3-state Potts model on the square lattice, with J₁, J₂ and J₃

The infinite square lattice consists of the integer points (x, y), with metric R² = x² + y². Each site has one of 3 colours s, and H = Σ J δ(sᵢ, sⱼ), counting each pair once, with couplings labelled by symmetry class.

class | R² | example | pairs per site
1 | 1 | (0,0) to (1,0) | 2
2 | 2 | (0,0) to (1,1) | 2
3 | 4 | (0,0) to (2,0) | 2

Bound the ground-state energy per site, E₀, for (J₁, J₂, J₃) = (5, 4, 1), (−3, 1, 1), (−4, 3, 2), (−4, −1, 1) and (−5, 3, 1).

With spatial averages P = ⟨δ(sᵢ, sⱼ)⟩, the energy per site is E = 2J₁P₁ + 2J₂P₂ + 2J₃P₃. An inequality that holds in every state of a small cluster can be averaged over all the cluster's symmetry images. That makes it a linear constraint on these moments in any configuration, periodic or not. Below, a, b, c, … are the values on a cluster's sites, in order, and brackets give the classes of their pairs. Each step adds a constraint that the last optimum violates, and minimizes E again. The steps were picked from a wider search, with the final certificate known.

For (5, 4, 1), E = 10P₁ + 8P₂ + 2P₃. Term by term, E ≥ 0 at the moments (P₁, P₂, P₃) = (0, 0, 0).
On the square a (0,0), b (1,0), c (0,1), d (1,1) [ab, ac, bd, cd in class 1; ad, bc in 2], unit weights give ⟨Σ N²⟩ = 4 + 8P₁ + 4P₂ ≥ 4+1+1, or L₁ = −1 + 4P₁ + 2P₂ ≥ 0. Here N is the total weight of the sites of one colour, and 3 integers with a given sum have the least Σ N² when as equal as possible. It was −1 at the last optimum; now linear programming gives E ≥ 5/2 at (1/4, 0, 0).
On the square a (0,−1), b (−1,0), c (1,0), d (0,1) [ab, ac, bd, cd in 2; ad, bc in 3], unit weights give ⟨Σ N²⟩ = 4 + 8P₂ + 4P₃ ≥ 4+1+1, or L₂ = −1 + 4P₂ + 2P₃ ≥ 0. It was −1; now E ≥ 13/4 at (1/8, 1/4, 0).
On a (−1,0), b (0,0), c (1,0), d (0,1) [ab, bc, bd in 1; ad, cd in 2; ac in 3], unit weights give ⟨Σ N²⟩ = 4 + 6P₁ + 4P₂ + 2P₃ ≥ 4+1+1, or L₃ = −1 + 3P₁ + 2P₂ + P₃ ≥ 0. It was −1/8; now E ≥ 10/3 at (1/6, 1/6, 1/6).
On the centred square a (0,−1), b (−1,0), c (0,0), d (1,0), e (0,1) [ac, bc, cd, ce in 1; ab, ad, be, de in 2; ae, bd in 3], unit weights give ⟨Σ N²⟩ = 5 + 8P₁ + 8P₂ + 4P₃ ≥ 4+4+1, or L₄ = −1 + 2P₁ + 2P₂ + P₃ ≥ 0. It was −1/6; now E ≥ 7/2 at (1/4, 0, 1/2).
The certificate is E − 7/2 = (3/2)L₁ + 2L₄ + P₂, in which no term is negative. From above, a search of periodic cells suggests colour 1 where 3x + y ≡ 0, 1 mod 6; colour 2 for 2, 3; otherwise colour 3 (6-site cell). Per cell 3 of 12, 0 of 12 and 6 of 12 pairs are alike, which matches the optimum, so E₀ = 7/2.
Relative to the ordering energy (a uniformly random configuration’s energy minus this one’s), 20/3 − 7/2 = 19/6, the gap went 111%, 32%, 7.9%, 5.3%, 0, and dropping one constraint reopens it to 47% (L₁) or 5.3% (L₄). For general couplings the multipliers are (J₁ − 2J₃)/2 on L₁, 2J₃ on L₄ and 2J₂ − J₁ − 2J₃ on P₂. Varying J₂ alone, the proof holds for J₂ ≥ 7/2. Below 7/2 the structure is beaten by colour 1 where x − y ≡ 0 mod 3; colour 2 for 2; otherwise colour 3 (3-site cell), with moments (0, 1/2, 0).

For (−3, 1, 1), E = −6P₁ + 2P₂ + 2P₃. With L₁ to L₄, E ≥ −11/2 at (1, 1/4, 0).
On (0,0), (1,0), (2,0) [ab, bc in 1; ac in 3], weights 1, −1, 1 give ⟨Σ N²⟩ = 3 − 4P₁ + 2P₃ ≥ 1, or L₅ = 1 − 2P₁ + P₃ ≥ 0. It was −1; now E ≥ −4 at (1, 0, 1).
On (0,0), (1,0), (0,1) [ab, ac in 1; bc in 2], weights −1, 1, 1 give ⟨Σ N²⟩ = 3 − 4P₁ + 2P₂ ≥ 1, or L₆ = 1 − 2P₁ + P₂ ≥ 0. It was −1; now E ≥ −17/6 at (7/12, 1/6, 1/6).
On the sites of L₃, weights 1, −1, 1, 1 give ⟨Σ N²⟩ = 4 − 6P₁ + 4P₂ + 2P₃ ≥ 1+1, or L₇ = 1 − 3P₁ + 2P₂ + P₃ ≥ 0. It was −1/4; now E ≥ −8/3 at (2/3, 1/3, 1/3).
On the sites of L₄, weights 1, 1, −2, 1, 1 give ⟨Σ N²⟩ = 8 − 16P₁ + 8P₂ + 4P₃ ≥ 1+1, or L₈ = 3 − 8P₁ + 4P₂ + 2P₃ ≥ 0. It was −1/3; now E ≥ −5/2 at (3/4, 1/2, 1/2).
The certificate is E + 5/2 = L₅ + (1/2)L₈. Take colour 1 where y ≡ 0, 1 mod 4; otherwise colour 2 (4-site cell). Per cell 6 of 8, 4 of 8 and 4 of 8 pairs are alike, which matches the optimum, so E₀ = −5/2.
Relative to the ordering energy, −2/3 + 5/2 = 11/6, the gap went 164%, 82%, 18%, 9.1%, 0, and dropping one constraint reopens it to 41% (L₅) or 9.1% (L₈). The simpler choice of colour 1 everywhere has moments (1, 1, 1), so the certificate's nonzero term is L₈ = 1, and it lies (1/2)·1 = 1/2 above the lower bound.

For (−4, 3, 2), E = −8P₁ + 6P₂ + 4P₃. With L₁ to L₈, E ≥ −5/2 at (1/2, 1/4, 0).
The certificate is E + 5/2 = (1/2)L₂ + L₈ + P₃. Take colour 1 where 3x + 2y ≡ 0, 1, 3, 10 mod 12; colour 2 for 6, 8, 9, 11; otherwise colour 3 (12-site cell). Per cell 12 of 24, 6 of 24 and 0 of 24 pairs are alike, which matches the optimum, so E₀ = −5/2.
Relative to the ordering energy, 2/3 + 5/2 = 19/6, dropping one constraint reopens the gap to 3.2% (L₂). Dropping just L₈ costs nothing. For general couplings the multipliers are (J₁ + 2J₂)/4 on L₂, −J₁/4 on L₈ and 2J₃ − J₂ on P₃. Varying J₃ alone, the proof holds for J₃ ≥ 3/2. Below 3/2 the structure is beaten by colour 1 where y ≡ 0 mod 3; colour 2 for 2; otherwise colour 3 (3-site cell), with moments (1/2, 0, 1/2).

For (−4, −1, 1), E = −8P₁ − 2P₂ + 2P₃. With L₁ to L₈, E ≥ −8 at (1, 1, 1).
The certificate is E + 8 = 2L₅ + 4(1 − P₁) + 2(1 − P₂). Take colour 1 everywhere. Per cell 2 of 2, 2 of 2 and 2 of 2 pairs are alike, which matches the optimum, so E₀ = −8.
Relative to the ordering energy, −8/3 + 8 = 16/3, dropping one constraint reopens the gap to 19% (L₅). As P₃ = 1 + L₅ − 2(1 − P₁), and P₃ ≤ 1 always, any configuration within ε of E₀ has 1 − (1/2)ε ≤ P₃ ≤ 1.

For (−5, 3, 1), E = −10P₁ + 6P₂ + 2P₃. With L₁ to L₈, E ≥ −4 at (1/2, 0, 1/2).
The certificate is E + 4 = L₆ + L₈ + P₂. Take colour 1 where y ≡ 0 mod 3; colour 2 for 2; otherwise colour 3 (3-site cell). Per cell 3 of 6, 0 of 6 and 3 of 6 pairs are alike, which matches the optimum, so E₀ = −4.
Relative to the ordering energy, −2/3 + 4 = 10/3, dropping one constraint reopens the gap to 7.5% (L₆). Dropping just L₈ costs nothing. As P₁ = 1/2 − (1/2)L₆ + (1/2)P₂, any configuration within ε of E₀ has 1/2 − (1/2)ε ≤ P₁ ≤ 1/2 + (1/2)ε.

The searches whose results were kept took 0.2 s.